Sums of squares for the gap of a qubit chain with a matrix-product ground state

On an infinite chain with the states |0⟩, |1⟩, Ω has amplitudes ⋯A(s₁)A(s₂)⋯, where
A(0) = [[1,1], [2,−1]]
A(1) = [[2,−1], [2,2]]
In H = Σhᵢ, each h projects 3 adjacent sites on the kernel of their density matrix in Ω. Bound the bulk gap Δ.

All bounds are rounded outwards (lower ones down, upper ones up). The percentage width comes from the printed bounds, as does the percentage after “at least”, which is rounded down.

The entries of A(s₁)A(s₂)A(s₃) give the 3-site states that occur in Ω:
(1,1): 3|000⟩ + 6|001⟩ + 6|010⟩ + 10|011⟩ + 6|100⟩ + 6|101⟩ − 6|110⟩ − 4|111⟩
(1,2): 3|000⟩ − 3|001⟩ + 3|010⟩ − 2|011⟩ − 3|100⟩ + 6|101⟩ + 6|110⟩ − 10|111⟩
(2,1): 6|000⟩ + 6|001⟩ − 6|010⟩ − 4|011⟩ + 6|100⟩ + 12|101⟩ + 12|110⟩ + 20|111⟩
(2,2): −3|000⟩ + 6|001⟩ + 6|010⟩ − 10|011⟩ + 6|100⟩ − 6|101⟩ + 6|110⟩ − 4|111⟩
They span 4 of 8 dimensions. Products of length 2 span all 2×2 matrices and 3 sites have exactly 4 zero-energy states. So on any longer stretch those differ only by their end indices, and Ω is the infinite chain's only one. The range of h, split into the parts P that it does not mix, is the orthogonal complement, spanned by these orthogonal vectors (squared norms in brackets):
P₁: φ₁ = 2|000⟩ − |101⟩ (5); φ₂ = 4|000⟩ − 15|011⟩ + 8|101⟩ − 15|110⟩ (530)
P₂: φ₃ = |001⟩ − |100⟩ (2); φ₄ = 2|001⟩ − 6|010⟩ + 2|100⟩ − 3|111⟩ (53)

The transfer map E(X) = ΣA(s)XA(s)ᵀ is [[5,−1,−1,2], [6,3,0,−3], [6,0,3,−3], [8,2,2,5]] on X₁₁,X₁₂,X₂₁,X₂₂. From (x − 3)(x − 9)(x² − 4x + 27) = 0 its top eigenvalue is λ = 9, with left eigenvector L = diag(2, 1) and right R = diag(1, 2). The next in modulus is 5.20e^(±0.37πi), so the correlation length is 1.82.

Upper bound. Superpose, with phases zˣ = e^(ikx), the states in which site x has B in place of A, where B(0) = e₁₁ + e₂₂, B(1) = 2e₁₁ − 2e₂₂ in matrix units eᵢⱼ. A term of H feels only the copies with B under it, and each φ contributes:
φ | N = ⟨φ|BAA + zABA + z²AAB⟩ | tr(N†LNR)/‖φ‖²
φ₁ | (−2+4z+6z²)e₁₁ + (−2+4z+6z²)e₁₂ + (4−8z−12z²)e₂₁ + (−2+4z+6z²)e₂₂ | 672/5 + (384/5) cos k − (288/5) cos 2k
φ₂ | (46−92z−138z²)e₁₁ + (−14+28z+42z²)e₁₂ + (28−56z−84z²)e₂₁ + (46−92z−138z²)e₂₂ | 70224/265 + (40128/265) cos k − (30096/265) cos 2k
φ₃ | (−2+4z+6z²)e₁₁ + (1−2z−3z²)e₁₂ + (2−4z−6z²)e₂₁ + (2−4z−6z²)e₂₂ | 168 + 96 cos k − 72 cos 2k
φ₄ | (8−16z−24z²)e₁₁ + (8−16z−24z²)e₁₂ + (16−32z−48z²)e₂₁ + (−8+16z+24z²)e₂₂ | 10752/53 + (6144/53) cos k − (4608/53) cos 2k
The sum 40824/53 + (23328/53) cos k − (17496/53) cos 2k, over λ³tr(LR) = 2916, is the energy per site: 21/53 at k = π/3. Copies 0,1,2,3 sites apart overlap by 5/9, 19/81, −113/729, −965/6561, and the Fourier sum of all overlaps is the squared norm per site, 42/31. So Δ ≤ 31/106. The single mode Σₓe^(ikx)(Oₓ − ⟨O⟩)Ω with O = |1⟩⟨0| and k = π/3 gives 0.646. Optimizing B on 1, 2, 3, 4, 5, 6 sites (4, 8, 16, 32, 64, 128 parameters, 0.1 s) gives Δ ≤ 0.289313, 0.289313, 0.289313, 0.289313, 0.289313, 0.289313 at k = 17π/48.

A short certificate, checked exactly, is M = (1/2){h₁,h₂} + (1/2){h₂,h₃} + {h₁,h₃} + (27/106)h₁ + (32/159)h₂ + (27/106)h₃ ≥ 0, with h² = h. The anticommutators have total weight 1 at each distance up to 2, as in H², and farther terms commute and have products ≥ 0. So the translates of M add up to at most H² − (46/159)H, and Δ ≥ 46/159.

Lower bounds. Let εₘ be the least nonzero level of m consecutive terms with open ends. Terms more than 2 apart commute, so their products are ≥ 0, and ‖h‖ ≤ 1. Squaring the block and adding its translates, as Knabe did, then gives Δ ≥ (mεₘ − 2²)/(m − 2), which no length below makes positive. More flexibly, a semidefinite program makes Σᵢⱼhᵢhⱼ/(m − |i − j|) − γΣhᵢ/m + Y⊗1 − 1⊗Y ≥ 0 on the block, where Y acts on the excited states of m − 1 terms, within each class of strings that they connect. Over all translates Y cancels and only distant products are missing, so H² ≥ γH and Δ ≥ γ.
m | largest matrix | εₘ ≥ | unknowns in Y | γ | seconds
3 | 16 | 0.4744 | 42 | 0.289308 | 0.02
4 | 32 | 0.4727 | – | not run | <0.01
5 | 64 | 0.4022 | – | not run | <0.01
6 | 128 | 0.3853 | – | not run | 0.02
7 | 256 | 0.3758 | – | not run | 0.08
8 | 512 | 0.3514 | – | not run | 0.5

What mattered at m = 3. Each version of that inequality is limited by a worst block state (uncertified), whose products at distance 0, 1, … add up to about the best γ, in units of its energy. With Y = 0 it has 50, ≈0, 50% of its energy on successive terms (averaged over degenerate states), whereas Y forces equal shares.
version | % of its energy in the leading parts of h | products by distance | γ
Y = 0 | P₁: 51, P₂: 49 | 1.000, ≈0, −0.764 | 0.235
full | P₁: 51, P₂: 49 | 1.000, −0.403, −0.308 | 0.289308
The best trial state puts 52, 48% of its energy in P₁, P₂.

So 46/159 ≤ Δ ≤ 0.289313, a width of 0.0017% of the upper bound. The level ε₈ exceeds Δ by at least 21%. A ring of 14 sites has gap 0.322 (uncertified), but these bounds are for the infinite chain.